Bosons at fillings 1/2, 3/2 and 4 of the lowest Landau level, with V₀ = 1, V₂ = 2, V₄ = 0.3 and V₆ = 0.2

Spinless bosons on the infinite plane are confined to the lowest Landau level, with ν particles per flux quantum. A pair with relative angular momentum m costs Vₘ, with V₀ = 1, V₂ = 2, V₄ = 0.3 and V₆ = 0.2, and all others zero. We bound e, the least energy per particle, in this projected model.

Bounds are rounded outwards: lower ones down, and upper ones (the trial states' energies) up. Gaps and percentages come from the printed numbers.

The guiding centres Rⱼ have a structure factor s = ⟨|Σⱼ exp(ik·Rⱼ)|²⟩/N ≥ 0, averaged over angles and without the mean density's peak. Write x = k² and [f] = ∫s f exp(−x/2) dx. A particle has on average aₘ = 2ν − 2(−1)ᵐ + [Lₘ] ≥ 0 partners of relative angular momentum m, with Laguerre's Lₘ(x). The statistics make aₘ = 0 for odd m. With U = L₀ + 2L₂ + 0.3L₄ + 0.2L₆ = 7/2 − (32/5)x + (17/5)x² − (13/15)x³ + (11/80)x⁴ − (1/100)x⁵ + (1/3600)x⁶, e = ½ΣVₘaₘ = 3.5ν − 3.5 + [U]/2. Since s ≥ 0, any W ≤ U has [W] ≤ [U]. A certificate is a W whose moment the constraints bound from below. Interval arithmetic proves each inequality for all x > 0.

ν = 1/2.
W = −0.603L₁ + 1.5L₂ − 0.339L₃ + 0.036L₄ − 0.152L₅ + 0.109L₆ = 0.551 − 1.418x + 0.814x²/2 − 0.465x³/6 + 0.911x⁴/24 − 0.502x⁵/120 + 0.109x⁶/720 ≤ U

x | 0.5 | 1 | 1.6 | 4 | 6.2 | 10 | 15.2
U | 1.050 | −0.239 | −0.785 | 2.931 | 15.30 | 65.61 | 300
W | −0.064 | −0.504 | −0.786 | 2.485 | 15.30 | 62.21 | 300

So [W] = 5.478 − 1.102ν + 1.5a₂ + 0.036a₄ + 0.109a₆, and e ≥ −1.75 + 2.4635 = 0.7135.

ν = 3/2.
W = −0.59L₁ + 1.43L₂ − 0.3L₃ − 0.2L₅ + 0.02L₆ = 0.36 − 0.49x − 1.17x²/2 + 1.9x³/6 − 0.7x⁴/24 + 0.08x⁵/120 + 0.02x⁶/720 ≤ U

x | 0.5 | 1 | 1.5 | 2 | 5.2 | 7 | 10 | 14.7
U | 1.050 | −0.239 | −0.752 | −0.736 | 8.302 | 22.78 | 65.61 | 250
W | 0.007 | −0.427 | −0.765 | −0.870 | 8.278 | 21.33 | 56.40 | 249

So [W] = 5.08 − 0.72ν + 1.43a₂ + 0.02a₆, and e ≥ 1.75 + 2 = 3.75.

ν = 4.
W = −0.56L₁ + 1.35L₂ − 0.23L₃ − 0.25L₅ = 0.31 − 0.2x − 1.84x²/2 + 2.73x³/6 − 1.25x⁴/24 + 0.25x⁵/120 ≤ U

x | 0.5 | 1 | 1.4 | 2 | 4.9 | 7 | 10 | 15.6
U | 1.050 | −0.239 | −0.698 | −0.736 | 6.675 | 22.78 | 65.61 | 349
W | 0.034 | −0.405 | −0.714 | −0.897 | 6.631 | 19.86 | 48.81 | 341

So [W] = 4.78 − 0.62ν + 1.35a₂, and e ≥ 10.5 + 1.15 = 11.65.

From above, a condensate with one vortex in each cell of area 2π has e = νΣU(G²) exp(−G²/2), over all reciprocal vectors. The triangular lattice's first shells, of six each, have G² = 4π/√3 times 1, 3 and 4, where U = 25.52, 4083 and 39120. The table sums all shells, unrounded, and its rectangular lattice is the best of 93 shapes tried. Laughlin's 1/p state has aₘ = 0 for m < p, so its energy is at most the largest that the constraints then allow.

State | ν = 1/2 | ν = 3/2 | ν = 4
triangular vortex lattice | 4.08 | 12.23 | 32.6
square vortex lattice | 3.75 | 11.25 | 30.0
rectangular vortex lattice, sides 1 : √10 | 2.54 | 7.62 | 20.4
Laughlin fluid | 5.67 (1/2) | – | –
domains of Laughlin's 1/2 and a vortex lattice | – | 8.67 (lattice at ν = 7/4) | –

Optimized lower bounds follow, first from the pair constraints up to a given m, and last with one group of them left out.

Constraints | ν = 1/2 | ν = 3/2 | ν = 4 | Time
m ≤ 6 | 0.71 | 3.79 | 11.8 | 0.04 s
m ≤ 7 | 0.71 | 3.79 | 11.8 | 0.04 s
m ≤ 11 | 0.85 | 4.15 | 12.5 | 0.05 s
m ≤ 15 | 0.86 | 4.17 | 12.5 | 0.06 s
m ≤ 19 | 0.86 | 4.17 | 12.5 | 0.08 s
m ≤ 19 without the statistics' zeros | 0 | 1.32 | 7.9 | –
m ≤ 19 without aₘ ≥ 0 | −2.36 | 0.74 | 8.4 | –

With gaps relative to the best trial energy:
At ν = 1/2, 0.86 ≤ e ≤ 2.54 (66%).
At ν = 3/2, 4.17 ≤ e ≤ 7.62 (45%).
At ν = 4, 12.5 ≤ e ≤ 20.4 (39%).

The first amplitudes at the relaxations' optima are uncertified, and 0 means under 0.0005.

m | 0 | 2 | 4 | 6
ν = 1/2: aₘ with pair constraints | 1.67 | 0 | 0.19 | 0
in the best trial state | 1.78 | 0.95 | 1.78 | 4.31
ν = 3/2: aₘ with pair constraints | 7.26 | 0 | 2.27 | 2.04
in the best trial state | 5.34 | 2.85 | 5.34 | 12.94
ν = 4: aₘ with pair constraints | 21.40 | 0 | 4.13 | 12.37
in the best trial state | 14.23 | 7.60 | 14.25 | 34.51